Relaxation rate of a birth–death process with pairwise autocatalysis

A count n = 0, 1, 2, … rises by one at rate b(n) = 3 + 0.1n(n − 1) (inflow + pairwise autocatalysis) and falls by one at rate d(n) = 6n/(n + 2) + 0.2n(n + 2) (Michaelis–Menten removal + recombination with an excess partner). Bound the generator's gap Δ, with no cut-off on n.

Bounds are rounded outwards (lower ones down, upper ones up), and the constant B in Hardy's inequality is rounded up. Percentages come from the printed bounds.

For any observable f, the differences f(n+1) − f(n) decay under a tridiagonal matrix whose row n is −d(n), a(n) = b(n) + d(n+1), −b(n+1). Constants drop out, so its lowest level is Δ. A positive trial vector with successive ratios v(n) gives Chen's Barta-type bound Δ ≥ inf κ(n), κ = a(n) − d(n)/v(n−1) − b(n+1)v(n).
With v = 1, κ = (n³ + 8n² + 21n + 78)/[5(n + 2)(n + 3)], and runs 2.6, 1.8, 1.6, 1.6, 59/35, 127/70, …. Its least value is at n = 2, so Δ ≥ 8/5.
With v = 8/7, κ = (3n⁴ + 81n³ + 606n² + 1266n + 3648)/[280(n + 2)(n + 3)], and runs 76/35, 1.67, 93/56, 1.825, 29/14, 2.37, …. Its least value is at n = 2, so Δ ≥ 93/56.

From π(n+1)/π(n) = b(n)/d(n+1), the equilibrium π runs 0.285, 0.329, 0.215, 0.104, 0.043, 0.016, 0.0056, …, with median 1. Hardy's inequality gives Δ ≥ 1/(4B), where B is the largest product of a tail's probability and the resistance Σ1/(πb) between it and the median. From the unrounded π, the largest on each side are 1/b(0) = 1/3 for n = 0 and 0.171 × 2.47 for n ≥ 3. So Δ ≥ 1/(4 × 0.423) ≥ 0.591.

To force κ ≥ x, take p(n) = b(n+1)v(n) from the pivots p(n) = a(n) − x − b(n)d(n)/p(n−1):
n | b | d | a | p at x = 1.89, rounded down | at 1.9, up
0 | 3 | 0 | 5.6 | 3.71 | 3.7
1 | 3 | 2.6 | 7.6 | 3.607 | 3.592
2 | 3.2 | 4.6 | 9.8 | 3.829 | 3.803
3 | 3.6 | 6.6 | 12.4 | 4.304 | 4.253
4 | 4.2 | 8.8 | 542/35 | 5.008 | 4.896
5 | 5 | 79/7 | 19.1 | 5.942 | 5.675
6 | 6 | 14.1 | 349/15 | 7.139 | 6.46
7 | 7.2 | 259/15 | 28 | 8.695 | 6.856
8 | 8.6 | 20.8 | 1832/55 | – | 5.319
9 | 10.2 | 1359/55 | 39.2 | – | −10.08
As p(7) ≥ b(8), continue with v = 1. Then κ(8 + j) − 1.89 ≥ (20j³ + 451j² + 2851j + 4610)/[100(j + 10)(j + 11)] ≥ 0, so Δ ≥ 1.89. The pivot −10.08 shows that a finite block has a level at or below 1.9, so Δ ≤ 1.9.

The same two tests, with x optimized:
pivots kept | tail v | Δ ≥ | Δ ≤ | width over the best upper bound | seconds
2 | 9/8 | 1.661 | 3.64 | 105% | 0.07
5 | 51/50 | 1.882 | 2.12 | 13% | 0.07
7 | 1 | 1.8894 | 1.945 | 2.9% | 0.07
10 | 1 | 1.89240 | 1.8979 | 0.29% | 0.05
12 | 1 | 1.89279 | 1.89384 | 0.055% | 0.05
15 | 1 | 1.89288 | 1.89297 | 0.0048% | 0.05
17 | 1 | 1.89288 | 1.89291 | 0.0016% | 0.07

So 1.89288 ≤ Δ ≤ 1.89291, a width of 0.0016% of the upper bound. Hardy reaches 31% of that bound, and v = 8/7 reaches 88%. The test function n has ⟨b⟩/Var n ≈ 3.22/1.68, about 1.01 times that bound (uncertified).